Sums of squares for the gap of a qubit chain with a matrix-product ground state

On an infinite chain with the states |0⟩, |1⟩, Ω has amplitudes ⋯A(s₁)A(s₂)⋯, where
A(0) = [[1,−2], [−1,1]]
A(1) = [[1,−1], [−1,−2]]
In H = Σhᵢ, each h projects 3 adjacent sites on the kernel of their density matrix in Ω. Bound the bulk gap Δ.

All bounds are rounded outwards (lower ones down, upper ones up). The percentage width comes from the printed bounds, as does the percentage after “at least”, which is rounded down.

The entries of A(s₁)A(s₂)A(s₃) give the 3-site states that occur in Ω:
(1,1): 7|000⟩ + 7|001⟩ + 5|100⟩ + 5|101⟩ + |110⟩ + |111⟩
(1,2): −10|000⟩ + 5|001⟩ − 3|010⟩ − 9|011⟩ − 7|100⟩ + 4|101⟩ − 3|110⟩ − 4|111⟩
(2,1): −5|000⟩ − 5|001⟩ − |010⟩ − |011⟩ + |100⟩ + |101⟩ − 4|110⟩ − 4|111⟩
(2,2): 7|000⟩ − 4|001⟩ + 3|010⟩ + 4|011⟩ − 2|100⟩ − |101⟩ + 3|110⟩ − 11|111⟩
They span 4 of 8 dimensions. Products of length 2 span all 2×2 matrices and 3 sites have exactly 4 zero-energy states. So on any longer stretch those differ only by their end indices, and Ω is the infinite chain's only one. The range of h is the orthogonal complement, spanned by these vectors:
|001⟩ + 2|011⟩ − |100⟩ − 2|110⟩
|000⟩ − |001⟩ − |010⟩ + |011⟩ − 2|100⟩ + 2|101⟩ − |110⟩ + |111⟩
2|000⟩ + 7|010⟩ − 3|011⟩ − |100⟩ − |101⟩ − 5|110⟩ + |111⟩
6|000⟩ − |001⟩ − 6|010⟩ − 5|011⟩ − |100⟩ − 5|101⟩ − 5|110⟩

The transfer map E(X) = ΣA(s)XA(s)ᵀ is [[2,−3,−3,5], [−2,−1,3,0], [−2,3,−1,0], [2,1,1,5]] on X₁₁,X₁₂,X₂₁,X₂₂. From (x + 4)(x³ − 9x² + 2x + 80) = 0 its top eigenvalue is λ = 7.160, with left eigenvector L = [[1,−0.1328], [−0.1328,2.314]] and right R = [[1,−0.3876], [−0.3876,0.5670]]. The next in modulus is 4.39, so the correlation length is 2.04.

One site has density matrix [[0.643,0.129], [0.129,0.357]]. A single mode Σₓe^(ikx)(Oₓ − ⟨O⟩)Ω is orthogonal to Ω, so Δ is at most its energy f/S, where f and S are the Fourier sums over all x of ⟨O₀†HOₓ⟩ and of the connected Cₓ = ⟨O₀†Oₓ⟩. Cₓ and S come from unrounded values. Leaving out each O that repeats a bound:
O | ⟨O⟩ | C₀, C₁, C₂ | f | k | S | Δ ≤
|0⟩⟨0| | 0.643 | 0.230, 0.107, 0.0394 | 0.3524 + 0.2206 cos k − 0.02070 cos 2k | 0 | 0.6817 | 0.811
|0⟩⟨1| | 0.129 | 0.341, −0.0280, 0.0797 | 0.570 + 0.0462 cos k + 0.0349 cos 2k | π | 0.690 | 0.810
|1⟩⟨0| | 0.129 | 0.626, −0.0280, 0.0797 | 0.8398 + 0.2663 cos k − 0.09304 cos 2k | π | 0.9754 | 0.493
Optimizing a plane wave of one tensor B that replaces the A's on 1, 2, 3, 4, 5, 6 sites (4, 8, 16, 32, 64, 128 parameters, 0.09 s) gives Δ ≤ 0.3266, 0.3247, 0.3245, 0.3240, 0.3240, 0.3239 at k = 0.

A short certificate, checked exactly, is M = 0.5{h₁,h₂} + 0.5{h₂,h₃} + {h₁,h₃} + 0.4h₁ + 0.08h₂ + 0.36h₃ ≥ 0, with h² = h. The anticommutators have total weight 1 at each distance up to 2, as in H², and farther terms commute and have products ≥ 0. So the translates of M add up to at most H² − 0.16H, and Δ ≥ 0.16.

Lower bounds. Let εₘ be the least nonzero level of m consecutive terms with open ends. Terms more than 2 apart commute, so their products are ≥ 0, and ‖h‖ ≤ 1. Squaring the block and adding its translates, as Knabe did, then gives Δ ≥ (mεₘ − 2²)/(m − 2), which no length below makes positive. More flexibly, a semidefinite program makes Σᵢⱼhᵢhⱼ/(m − |i − j|) − γΣhᵢ/m + Y⊗1 − 1⊗Y ≥ 0 on the block, where Y acts on the excited states of m − 1 terms, within each class of strings that they connect. Over all translates Y cancels and only distant products are missing, so H² ≥ γH and Δ ≥ γ.
m | largest matrix | εₘ ≥ | unknowns in Y | γ | seconds
3 | 32 | 0.6268 | 78 | 0.273 | 0.02
4 | 64 | 0.5651 | 406 | 0.300 | 0.1
5 | 128 | 0.4792 | 1830 | 0.306 | 2
6 | 256 | 0.4456 | 7750 | 0.3167 | 86
7 | 512 | 0.4124 | – | not run | 0.2

What mattered at m = 5. Each version of that inequality is limited by a worst block state (uncertified), whose products at distance 0, 1, … add up to about the best γ, in units of its energy. With Y = 0 it has 20.9, 7.7, 42.8, 7.7, 20.9% of its energy on successive terms, whereas Y forces equal shares.
version | products by distance | γ
Y = 0 | 1.000, −0.088, −0.749, 0.002, 0.0002 | 0.165
no products beyond distance 2 | 1.000, −0.089, −0.633 | 0.277
full | 1.000, −0.071, −0.631, 0.007, 0.002 | 0.306

So 0.3167 ≤ Δ ≤ 0.3239, a width of 2.2% of the upper bound. The level ε₇ exceeds Δ by at least 27%. A ring of 14 sites has gap 0.322 (uncertified).